Thermal correlation of the spin-½ XYZ model on the CdSO₄ net at T = 16

The infinite CdSO₄ net has sites A and B in each cell (x,y,z). The bonds are A–A(0,1,0), A–B, A–B(0,0,−1), B–B(1,0,0) and their translates, where a bare letter means cell 0. Each site has Pauli matrices X, Y, Z, and H is the sum of XᵢXⱼ − 2 YᵢYⱼ + 4 ZᵢZⱼ over bonds. Bound ⟨Z₁Z₂⟩, where spin 1 is on A and spin 2 is on A(0,1,0), in any equilibrium state at temperature T = 16 that has all of H's symmetries.

Bounds are rounded outwards (lower ones down, upper ones up), unless marked "about". Gaps come from the printed numbers.

In equilibrium no local operator a can lower the free energy, which gives the energy–entropy balance ⟨a†[H,a]⟩/T ≥ ⟨a†a⟩ ln(⟨a†a⟩/⟨aa†⟩). The right side is convex, and so at least its tangent (1 + t)⟨a†a⟩ − c⟨aa†⟩ whenever c ≥ eᵗ.

Number the nearby sites 3 = A(0,−1,0), 4 = B, 5 = B(0,0,−1), 6 = A(0,2,0), 7 = B(0,1,0), 8 = B(0,1,−1). Then [H, X₁] = 4iZ₁Y₂ + 4iZ₁Y₃ + 8iY₁Z₂ + 8iY₁Z₃ + 4iZ₁Y₄ + 8iY₁Z₄ + 4iZ₁Y₅ + 8iY₁Z₅ and [H, Z₁] = −2iY₁X₂ − 2iY₁X₃ − 4iX₁Y₂ − 4iX₁Y₃ − 2iY₁X₄ − 4iX₁Y₄ − 2iY₁X₅ − 4iX₁Y₅, and so on. Symmetry, with complex conjugation, reduces the averages needed below to m₁ = ⟨Z₁Z₂⟩, m₂ = ⟨X₁X₂⟩, m₃ = ⟨Y₁Y₂⟩, m₄ = ⟨Y₁Y₄⟩, m₅ = ⟨Z₁Z₄⟩, m₆ = ⟨Z₂Z₃⟩, m₇ = ⟨Z₂Z₄⟩, m₈ = ⟨X₁X₄⟩, m₉ = ⟨Y₂Y₃⟩, m₁₀ = ⟨Y₂Y₄⟩, m₁₁ = ⟨X₂X₃⟩ and m₁₂ = ⟨X₂X₄⟩. Each inequality is scaled to whole numbers.

For a lower bound:
a = −iY₂ − Z₁X₂ has ⟨a†a⟩ = 2 − 2m₁, ⟨aa†⟩ = 2 + 2m₁ and ⟨a†[H,a]⟩ = 16 − 32m₁ − 8m₂ + 4m₃ + 16m₄ − 32m₅ + 16m₆ + 32m₇ − 8m₈, and with t = 2, c = 15/2 gives 40 + 76m₁ − 2m₂ + m₃ + 4m₄ − 8m₅ + 4m₆ + 8m₇ − 2m₈ ≥ 0.
The positive operator (1 + X₁X₄)(1 − Y₁Y₄) gives 1 − m₄ + m₅ + m₈ ≥ 0.
Added with weights 1, 2, these make 42 + 76m₁ − 2m₂ + m₃ + 2m₄ − 6m₅ + 4m₆ + 8m₇ ≥ 0. As no m exceeds 1 in size, m₁ ≥ −65/76, about −0.855.

For an upper bound:
a = X₂ + X₁ − iY₁Z₂ − iZ₁Y₂ has ⟨a†a⟩ = 4 + 4m₁ + 4m₂ − 4m₃, ⟨aa†⟩ = 4 − 4m₁ + 4m₂ + 4m₃ and ⟨a†[H,a]⟩ = −48 − 80m₁ − 56m₂ + 64m₃ + 32m₄ − 64m₅ − 32m₆ − 64m₇ − 16m₈ − 16m₉ − 32m₁₀ − 8m₁₁ − 16m₁₂, and with t = 1/2, c = 5/3 gives −14 − 106m₁ − 17m₂ + 100m₃ + 12m₄ − 24m₅ − 12m₆ − 24m₇ − 6m₈ − 6m₉ − 12m₁₀ − 3m₁₁ − 6m₁₂ ≥ 0.
a = X₂ − X₁ + iY₁Z₂ − iZ₁Y₂ has ⟨a†a⟩ = 4 + 4m₁ − 4m₂ + 4m₃, ⟨aa†⟩ = 4 − 4m₁ − 4m₂ − 4m₃ and ⟨a†[H,a]⟩ = −16 − 48m₁ + 8m₂ + 32m₄ − 64m₅ − 32m₆ − 64m₇ − 16m₈ + 16m₉ + 32m₁₀ + 8m₁₁ + 16m₁₂, and with t = 1, c = 11/4 gives 4 − 44m₁ − 5m₂ − 38m₃ + 4m₄ − 8m₅ − 4m₆ − 8m₇ − 2m₈ + 2m₉ + 4m₁₀ + m₁₁ + 2m₁₂ ≥ 0.
a = −iY₂ + X₁Z₂ − iY₁ + Z₁X₂ has ⟨a†a⟩ = 4 + 4m₁ − 4m₂ + 4m₃, ⟨aa†⟩ = 4 − 4m₁ + 4m₂ + 4m₃ and ⟨a†[H,a]⟩ = −24 − 56m₁ + 16m₂ − 8m₃ + 32m₄ − 64m₅ − 32m₆ − 64m₇ − 16m₈ + 16m₉ + 32m₁₀ + 8m₁₁ + 16m₁₂, and with t = 1, c = 11/4 gives 3 − 45m₁ + 40m₂ + 5m₃ + 4m₄ − 8m₅ − 4m₆ − 8m₇ − 2m₈ + 2m₉ + 4m₁₀ + m₁₁ + 2m₁₂ ≥ 0.
The positive operator (1 + Z₂Z₄)(1 + Z₁Z₄) gives 1 + m₁ + m₅ + m₇ ≥ 0.
The positive operator (1 + Z₂Z₃)(1 − Z₁Z₃) gives 1 − 2m₁ + m₆ ≥ 0.
Added with weights 4, 11, 3, 202, 101, these make 300 − 1043m₁ − 3m₂ − 3m₃ + 104m₄ − 6m₅ − 3m₆ − 6m₇ − 52m₈ + 4m₉ + 8m₁₀ + 2m₁₁ + 4m₁₂ ≥ 0. As no m exceeds 1 in size, m₁ ≤ 495/1043, about 0.475.

Imposing this for every a on k connected sites, at 12 equally spaced t up to ±1.375, with stationarity and positive density matrices on k + 1 sites, is a semidefinite program. Gaps are relative to the size of a 14-site cluster's uncertified −0.23.
k | shapes of k sites | unknown averages | m₁ ≥ | m₁ ≤ | gap | time
1 | 1 | 6 | −1.000 | 1.000 | 870% | 0.07 s
2 | 2 | 15 | −0.770 | 0.107 | 381% | 0.3 s
3 | 3 | 183 | −0.638 | −0.015 | 271% | 6 s

At k = 3, the range is [−1.000, 1.000] without the balance inequalities, [−1.000, 0.135] with only the negative t, [−0.639, −0.013] with only the positive t, and [−0.718, −0.008] with four t up to ±1.125. Leaving out stationarity gives [−0.639, −0.014]. At other temperatures, with the t spaced to suit, it is [−0.082, −0.046] at T = 64, [−0.223, −0.057] at T = 32, [−0.977, 0.129] at T = 8 and [−1.000, 0.296] at T = 4.